Ground-state bootstrap of a Fermi–Pasta–Ulam–Tsingou chain with fixed ends

On the whole of ℝ³, with ħ = 1, H = ½(p_x² + p_y² + p_z²) + V and
  V = −0.5[x² + (y − x)² + (z − y)² + z²] + 0.1[x⁴ + (y − x)⁴ + (z − y)⁴ + z⁴] + 0.5y².
Bound the ground energy E₀ on both sides.

Bounds, including derived ones, are rounded outwards (lower ones down, upper ones up). Widths and growth factors come from the printed numbers, and keep two significant digits.

Expanded, V = 0.2x⁴ − 0.4x³y + 0.6x²y² − 0.4xy³ + 0.2y⁴ − 0.4y³z + 0.6y²z² − 0.4yz³ + 0.2z⁴ − x² + xy − 0.5y² + yz − z². The ground state is invariant under (x, y, z) → (−x, −y, −z) and (x, z) → (z, x). The partial derivatives of V are
  V_x = 0.8x³ − 1.2x²y + 1.2xy² − 0.4y³ − 2x + y
  V_y = −0.4x³ + 1.2x²y − 1.2xy² + 0.8y³ − 1.2y²z + 1.2yz² − 0.4z³ + x − y + z
  V_z = −0.4y³ + 1.2y²z − 1.2yz² + 0.8z³ + y − 2z
Stationarity, ⟨[H, O]⟩ = 0, gives
  O = xp_x: ⟨p_x²⟩ = 0.8⟨x⁴⟩ − 1.2⟨x³y⟩ + 1.2⟨x²y²⟩ − 0.4⟨xy³⟩ − 2⟨x²⟩ + ⟨xy⟩
  O = yp_y: ⟨p_y²⟩ = −0.4⟨x³y⟩ + 1.2⟨x²y²⟩ − 1.2⟨xy³⟩ + 0.8⟨y⁴⟩ − 1.2⟨y³z⟩ + 1.2⟨y²z²⟩ − 0.4⟨yz³⟩ + ⟨xy⟩ − ⟨y²⟩ + ⟨yz⟩
  O = xp_y − yp_x: −0.4⟨x⁴⟩ + 0.4⟨x³y⟩ − 0.4⟨xy³⟩ − 1.2⟨xy²z⟩ + 1.2⟨xyz²⟩ − 0.4⟨xz³⟩ + 0.4⟨y⁴⟩ + ⟨x²⟩ + ⟨xy⟩ + ⟨xz⟩ − ⟨y²⟩ = 0
  O = yp_z − zp_y: 0.4⟨x³z⟩ − 1.2⟨x²yz⟩ + 1.2⟨xy²z⟩ − 0.4⟨y⁴⟩ + 0.4⟨y³z⟩ − 0.4⟨yz³⟩ + 0.4⟨z⁴⟩ − ⟨xz⟩ + ⟨y²⟩ − ⟨yz⟩ − ⟨z²⟩ = 0
So E₀ = ⟨ε⟩, with ε = 0.6x⁴ − 1.2x³y + 1.8x²y² − 1.2xy³ + 0.6y⁴ − 1.2y³z + 1.8y²z² − 1.2yz³ + 0.6z⁴ − 2x² + 2xy − y² + 2yz − 2z².

Every state has ⟨O†O⟩ ≥ 0, and the ground state also has ⟨O†[H, O]⟩ ≥ 0, as O cannot lower its energy. For O = ∂_x + W, with a polynomial W, these are ⟨P⟩ ≥ 0 and ⟨N⟩ ≥ 0, where
  P = xV_x + W² − W_x, N = ½V_xx − 2WV_x + 0.5|∇W|², and likewise in the other variables.

From below:
  O = ∂_x + 0.2x − 0.1y: P₁ = 0.8x⁴ − 1.2x³y + 1.2x²y² − 0.4xy³ − 1.96x² + 0.96xy + 0.01y² − 0.2
  O = ∂_y − 0.1x + 1.1y − 0.1z: P₂ = −0.4x³y + 1.2x²y² − 1.2xy³ + 0.8y⁴ − 1.2y³z + 1.2y²z² − 0.4yz³ + 0.01x² + 0.78xy + 0.02xz + 0.21y² + 0.78yz + 0.01z² − 1.1
  O = ∂_z − 0.1y + 0.2z: P₃ = −0.4y³z + 1.2y²z² − 1.2yz³ + 0.8z⁴ + 0.01y² + 0.96yz − 1.96z² − 0.2
  ε − 0.5P₁ − 0.5P₂ − 0.5P₃ = 0.2x⁴ − 0.4x³y + 0.6x²y² − 0.4xy³ + 0.2y⁴ − 0.4y³z + 0.6y²z² − 0.4yz³ + 0.2z⁴ − 1.025x² + 1.13xy − 0.01xz − 1.115y² + 1.13yz − 1.025z² + 0.75
This equals −2 + Σ vᵀGv, where the positive pivots of G's Gaussian elimination show that it is a sum of squares:
  v = (z², yz, y², xy, x², 1), G = [0.2, −0.2, 0.098, 0, 0, −0.51585; −0.2, 0.404, −0.2, 0, 0, 0.565; 0.098, −0.2, 0.2, −0.2, 0.098, −0.5575; 0, 0, −0.2, 0.404, −0.2, 0.565; 0, 0, 0.098, −0.2, 0.2, −0.51585; −0.51585, 0.565, −0.5575, 0.565, −0.51585, 2.75], pivots ≈ 0.20, 0.20, 0.10, 0.0079, 0.10, 0.061
  v = (z, x), G = [0.0067, −0.005; −0.005, 0.0067], pivots ≈ 0.0067, 0.0030
Hence E₀ ≥ −2.

From above:
  O = ∂_x + 1.13x + 0.081y − 0.025z: N₄ = −1.808x⁴ + 2.5824x³y + 0.04x³z − 2.5176x²y² − 0.06x²yz + 0.7096xy³ + 0.06xy²z + 0.0648y⁴ − 0.02y³z + 5.72x² − 3.136xy − 0.1xz + 0.438y² + 0.05yz − 0.357957
  O = ∂_y + 0.081x + 1.76y + 0.081z: N₅ = 0.0648x⁴ + 1.2136x³y + 0.0648x³z − 4.0296x²y² − 0.1944x²yz + 4.0944xy³ + 0.3888xy²z − 0.1944xyz² + 0.0648xz³ − 2.816y⁴ + 4.0944y³z − 4.0296y²z² + 1.2136yz³ + 0.0648z⁴ + 0.438x² − 4.558xy − 0.324xz + 4.72y² − 4.558yz + 0.438z² + 1.055361
  O = ∂_z − 0.025x + 0.081y + 1.13z: N₆ = −0.02xy³ + 0.06xy²z − 0.06xyz² + 0.04xz³ + 0.0648y⁴ + 0.7096y³z − 2.5176y²z² + 2.5824yz³ − 1.808z⁴ + 0.05xy − 0.1xz + 0.438y² − 3.136yz + 5.72z² − 0.357957
  −ε − 0.4N₄ − 0.3N₅ − 0.4N₆ = 0.10376x⁴ − 0.19704x³y − 0.03544x³z + 0.41592x²y² + 0.08232x²yz − 0.30416xy³ − 0.16464xy²z + 0.08232xyz² − 0.03544xz³ + 0.19296y⁴ − 0.30416y³z + 0.41592y²z² − 0.19704yz³ + 0.10376z⁴ − 0.4194x² + 0.6018xy + 0.1772xz − 0.7664y² + 0.6018yz − 0.4194z² − 0.0302427
This equals −1.12 + vᵀGv:
  v = (z², yz, y², xz, xy, x², 1), G = [0.10376, −0.09852, 0.066, −0.01772, −0.003, −0.013, −0.2097; −0.09852, 0.28392, −0.15208, 0.04416, −0.03, −0.003, 0.3009; 0.066, −0.15208, 0.19296, −0.05232, −0.15208, 0.066, −0.3832; −0.01772, 0.04416, −0.05232, 0.026, 0.04416, −0.01772, 0.0886; −0.003, −0.03, −0.15208, 0.04416, 0.28392, −0.09852, 0.3009; −0.013, −0.003, 0.066, −0.01772, −0.09852, 0.10376, −0.2097; −0.2097, 0.3009, −0.3832, 0.0886, 0.3009, −0.2097, 1.0897573], pivots ≈ 0.10, 0.19, 0.11, 0.012, 0.024, 0.060, 0.032
Hence E₀ ≤ 1.12.

Give weight 1 to x, y and z and weight 2 to each momentum. Both conditions, for all O up to a total weight, and stationarity, for products of two such O, form a semidefinite program in the moments. Its least and greatest ⟨H⟩ bound E₀, and its duals are checked exactly. The width between the bounds is relative to the zero-point energy, E₀ − min V ≈ 2.26.

constraints | free moments | lower | upper | width | seconds
⟨V⟩ with position moments only | 13 | −2.5001 | none | — | 0.04
weight 2, without ⟨O†[H, O]⟩ ≥ 0 | 12 | −1.88 | none | — | 0.05
weight 2 (13 operators) | 12 | −1.88 | 0.51 | 1.1 | 0.08
weight 3 (32 operators) | 32 | −0.339 | 0.15 | 0.22 | 0.2
weight 4 (71 operators) | 65 | −0.2457 | −0.09 | 0.069 | 1
weight 5 (140 operators) | 129 | −0.243796 | −0.2393 | 0.0020 | 11
weight 6 (259 operators) | 225 | −0.243727 | −0.243684 | 1.9×10⁻⁵ | 91

Trial states give E₀ ≤ −0.13 (Hartree product) and E₀ ≤ −0.243696 (24 oscillator states a variable). The bootstrap's upper bound passes the first at weight 5.

With constraints left out at weight 4, each bound's distance from the opposite end of the best interval, [−0.243727, −0.243696], grows by the factor in brackets:

restriction | lower | upper
no O above weight 2 mixes variables | −0.65 (×200) | 0.20 (×2.9)
⟨O†[H, O]⟩ ≥ 0 only to weight 3, stationarity kept | −0.339 (×48) | 0.15 (×2.6)
⟨O†O⟩ only to weight 3 | −0.307 (×32) | −0.04 (×1.3)
no O of weight 4 acts on x or z | −0.334 (×45) | 0.14 (×2.5)
no O of weight 4 acts on y | −0.262 (×9.1) | −0.005 (×1.6)

The same constraints bound other means. The further columns are uncertified.

mean of | certified at weight 4 | a loose optimum at weight 2, without ⟨O†[H, O]⟩ ≥ 0 | Hartree product state
x² | [1.24, 1.58] | 2.48 | 1.20
y² | [0.365, 0.421] | 0.48 | 0.31
xy | [0.095, 0.181] | 0.16 | 0 within 10⁻⁴
xz | [−0.7, 0.8] | 0.22 | 0 within 10⁻⁴
x⁴ | [3.3, 4.5] | 6.14 | 2.90
p_x² | [0.32, 0.56] | 0.10 | 0.36

O = x + 0.1y + z − 0.07x³ + 0.01x²y + 0.01yz² − 0.07z³ has zero mean, ⟨O[H, O]⟩ ≤ 0.6341 and ⟨O²⟩ ≥ 1.0133, so E₁ − E₀ ≤ 0.626 (diagonalization gives 0.298). The variance of y is at least 0.365, so the dipole sum rule makes its polarizability at least 4 × 0.365² ≥ 0.532. The harmonic approximation min V + ½Σω, with min V ≈ −2.5 and ω ≈ 1.28, 2, 2.72, gives 0.5, which is provably too high.